Rabi model with a Kerr term: bounds on ⟨a†a⟩

A doublet (σz = ±1, σ₊ = σ₋† = |↑⟩⟨↓|) couples to an untruncated oscillator a. In units of a's quantum,
H = a†a + 2.5σz + 0.5a†²a² + (a + a†)(σ₊ + σ₋).
Enclose ⟨a†a⟩ in the lowest of the states that H connects to |0,↑⟩ (no quanta).

Bounds are rounded outwards (lower ones down, upper ones up), and pivots are rounded down. Widths come from the printed numbers.

aσ₋ annihilates |0,↑⟩, and a†σ₋ and a†σ₊ alternately generate |0,↑⟩, |1,↓⟩, |2,↑⟩, |3,↓⟩, |4,↑⟩, …. In this chain d(n) = ⟨n|H|n⟩ and β(n) = ⟨n−1|H|n⟩², counting sites from 0.
|2j,↑⟩: d(2j) = 2j + 2.5 + 0.5(2j)(2j−1) = 2j² + j + 2.5, β(2j) = 2j.
|2j+1,↓⟩: d(2j+1) = (2j+1) − 2.5 + 0.5(2j+1)(2j) = 2j² + 3j − 1.5, β(2j+1) = 2j+1.
Thus d = 2.5, −1.5, 5.5, 3.5, 12.5, 12.5, 23.5, 25.5, … and β = 0, 1, 2, 3, 4, 5, 6, 7, ….

The lowest state is a trial state for H + εa†a, whose lowest level therefore obeys E(ε) ≤ E(0) + ε⟨a†a⟩. So E(0) is needed from above, and E(±ε) from below. The state ψ = (44, −200, 41, −13, 2) has Σψ² = 43790 and Σdψ² = 4840 − 60000 + 9245.5 + 591.5 + 50 = −45273, and the links subtract 2(8800√1 + 8200√2 + 533√3 + 26√4) ≥ 42743.4, so ⟨H⟩ ≤ (−45273 − 42743.4)/43790 ≤ −2.0099. Its own value of a†a, (40000 + 3362 + 507 + 16)/43790 ≈ 1.00, is no bound.

For ε = 0.05, d(2j) = 2j² + 1.1j + 2.5 and d(2j+1) = 2j² + 3.1j − 1.45. For any weight q > 0, a link can lower the energy by at most qψ(n)² + (β/q)ψ(n−1)², by a completed square. So H ≥ diag R, with R(n) = d(n) − q(n) − β(n+1)/q(n+1) and q(0) = 0. The weights q(2j) = 3.2(2j) and q(2j+1) = 1.6(2j+1) give
R(2j) = 2j² + 1.1j + 2.5 − 3.2(2j) − 0.625 = 2j² − 5.3j + 1.875,
R(2j+1) = 2j² + 3.1j − 1.45 − 1.6(2j+1) − 0.3125 = 2j² − 0.1j − 3.3625.
Beyond site 4, R(n) ≥ R(6) = 3.975 ≥ x = −1.9602, so there the pivots of H − x, eliminated inwards by p(n) = d(n) − x − β(n+1)/p(n+1), are at least q(n). From q(5) = 8, rounding down:
p(4): 14.6602 − 5/8 → 14.0352
p(3): 5.6102 − 4/14.0352 → 5.3252
p(2): 7.5602 − 3/5.3252 → 6.9968
p(1): 0.5102 − 2/6.9968 → 0.2243
p(0): 4.4602 − 1/0.2243 → 0.0018
All are positive, so E(0.05) ≥ −1.9602.

For ε = −0.05, d(2j) = 2j² + 0.9j + 2.5 and d(2j+1) = 2j² + 2.9j − 1.55. The same q gives R(2j) = 2j² − 5.5j + 1.875 and R(2j+1) = 2j² − 0.3j − 3.4625. Beyond site 4, R(n) ≥ R(6) = 3.375 ≥ x = −2.0603, and from q(5) = 8:
p(4): 14.3603 − 5/8 → 13.7353
p(3): 5.4103 − 4/13.7353 → 5.119
p(2): 7.4603 − 3/5.119 → 6.8742
p(1): 0.5103 − 2/6.8742 → 0.2193
p(0): 4.5603 − 1/0.2193 → 0.0003
So E(−0.05) ≥ −2.0603.

Hence ⟨a†a⟩ ≥ (−1.9602 + 2.0099)/0.05 = 0.994 and ⟨a†a⟩ ≤ (−2.0099 + 2.0603)/0.05 = 1.008. With more digits in the energies, and ⟨a†a⟩ ≈ 1.00 as the scale:
last site kept | ε | lower | upper | width/⟨a†a⟩
2 | ±0.1 | 0.76 | 1.22 | 0.46
2 | ±0.01 | −1.24 | 3.23 | 4.5
2 | ±0.001 | −21.3 | 23.3 | 45
4 | ±0.1 | 0.9990 | 1.0044 | 0.0054
4 | ±0.01 | 0.996 | 1.008 | 0.012
4 | ±0.001 | 0.94 | 1.06 | 0.12
7 | ±0.1 | 0.9995 | 1.0039 | 0.0044
7 | ±0.01 | 1.00144 | 1.00188 | 4.4e-4
7 | ±0.001 | 1.001637 | 1.001682 | 4.5e-5

The curvature −E″(0) ≈ 0.043 adds about 0.043|ε| to the width at small ε, while errors in the energies are divided by |ε|. From the row with last site 7 and ε = ±0.001, 1.001637 ≤ ⟨a†a⟩ ≤ 1.001682.